Can H₇⁶⁺ as a hexagonal pyramid hold together at any size?

Nuclei 1–6 (charge 1) are at height z = 0, a from the z axis, at azimuths 0°, 60°, …, 300°; nucleus 7 (charge 1) is at (0,0,a). They are held fixed. An electron in ℝ³, at distances r₁, …, r₇ from them, has H = −½Δ − 1/r₁ − … − 1/r₇ in atomic units. Does its ground energy E(a), plus the nuclear repulsion, ever fall below hydrogen's −0.5? If the charges are multiplied by t, below which t* does some size fall under the scaled atom's −0.5t²?

Bounds are rounded outwards (lower ones down, upper ones up), with coefficients of −1/a² rounded up and sizes after "up to" rounded down. The gap comes from the printed bounds.

The point group C₆v makes the sites within {1–6} equivalent. The repulsion is u/a with u = 6/1 + 6/1.41 + 6/1.73 + 3/2, which with exact distances is between 15.2 and 15.3. So H₇⁶⁺ can be bound only where B = a(−0.5 − E) exceeds u.

Large a. For any vector field F, ‖∇ψ + Fψ‖² ≥ 0 shows that E is above the least value of W = potential + ½div F − ½F². Take F radial, of size Z(1 − r²/(0.5a)²), within 0.5a of each nucleus Z, and zero elsewhere. There the other charges Z′, at distances xa, attract by at most Φ/a + Gr/a², with Φ = Σ Z′/x and G = Σ Z′/(x(x − 0.5)). So W ≥ −Z²/2 − Φ/a − Gr/a² + (Z²r²/2 − 2Zr)/(0.5a)². Minimizing over r leaves −Z²/2 − Φ/a − (2 + 0.25G/Z)²/(0.5a²). Outside, W is harmonic, and it jumps up on leaving a sphere, so it is no lower. With exact distances and Φ and G rounded up, E is above the least of these:
site 1: Φ = 2/1 + 1/1.41 + 2/1.73 + 1/2 ≈ 4.37 and G = 2/(1×0.5) + 1/(1.41×0.914) + 2/(1.73×1.23) + 1/(2×1.5) ≈ 6.05, giving −0.5 − 4.37/a − 24.7/a²;
site 7: Φ = 6/1.41 ≈ 4.25 and G = 6/(1.41×0.914) ≈ 4.65, giving −0.5 − 4.25/a − 20.1/a².

Small a. E rises with a (Lieb–Simon) from the united atom's −24.5, so B ≤ u up to a = 15.2/24 ≥ 0.63. Birman–Schwinger floors carry that on. They keep 2 shells of Sturmians a site, and overstate the attraction by giving all later shells the next one's strength, 1/3:
E(0.63) ≥ −7.87 covers a ≤ 15.2/7.37, so up to 2.
E(2) ≥ −4.59 covers a ≤ 15.2/4.09, so up to 3.7.
From 3.7 on, the large-a formula gives B ≤ 11.1 ≤ 15.2. So no size of this H₇⁶⁺ is bound. With 1 shell the steps only get to 2. It takes 2 steps with 2 shells (20 ms) and 2 steps with 3 shells (30 ms).

Charges times t, at size a/t, have t² times the energy and t³ times the repulsion, so t* = sup B/u. (Below it the cluster beats one atom and bare nuclei, though it may still break up in other ways.) The floors below use 16 shells, or where starred Neumann bracketing with a sphere around each nucleus. Between rows E rises, and a²E lies above its chord, being a minimum of functions linear in a. That gives a ceiling on B throughout the stretch from the row before. The last column, from Gaussians, is uncertified.
a | E ≥ | B ≤ | B ≤, throughout | B ≈
0.5 | −9.009 | 4.26 | 4.51 | 4.25
1 | −5.457 | 4.96 | 4.96 | 4.96
1.5 | −3.946 | 5.17 | 5.17 | 5.17
2 | −3.105 | 5.21 | 5.22 | 5.21
2.5 | −2.569 | 5.18 | 5.22 | 5.17
3 | −2.199 | 5.10 | 5.18 | 5.09
4 | −1.727 | 4.91 | 5.10 | 4.89
5 | −1.448 | 4.74 | 4.91 | 4.70
6 | −1.276 | 4.66 | 4.74 | 4.55
8 | −1.092 | 4.74 | 4.78 | 4.42
10 | −1.006 | 5.06 | 5.06 | 4.38
12 | −0.9625 | 5.55 | 5.55 | 4.37
15 | −0.8994* | 6.00 | 6.00 | 4.37
20 | −0.7794* | 5.59 | 6.02 | 4.36
Beyond 20, the large-a formula gives B ≤ 5.61. At a = 2 a Sturmian trial function has E ≤ −3.101, so B reaches 5.2. The ceiling 6.02 comes from 15 ≤ a ≤ 20, where B is really about 4.36, so most of the slack there is in the floors. So 5.2/15.3 ≤ t* ≤ 6.02/15.2, or t* is in [0.339, 0.397], a gap of 17% of the lower end.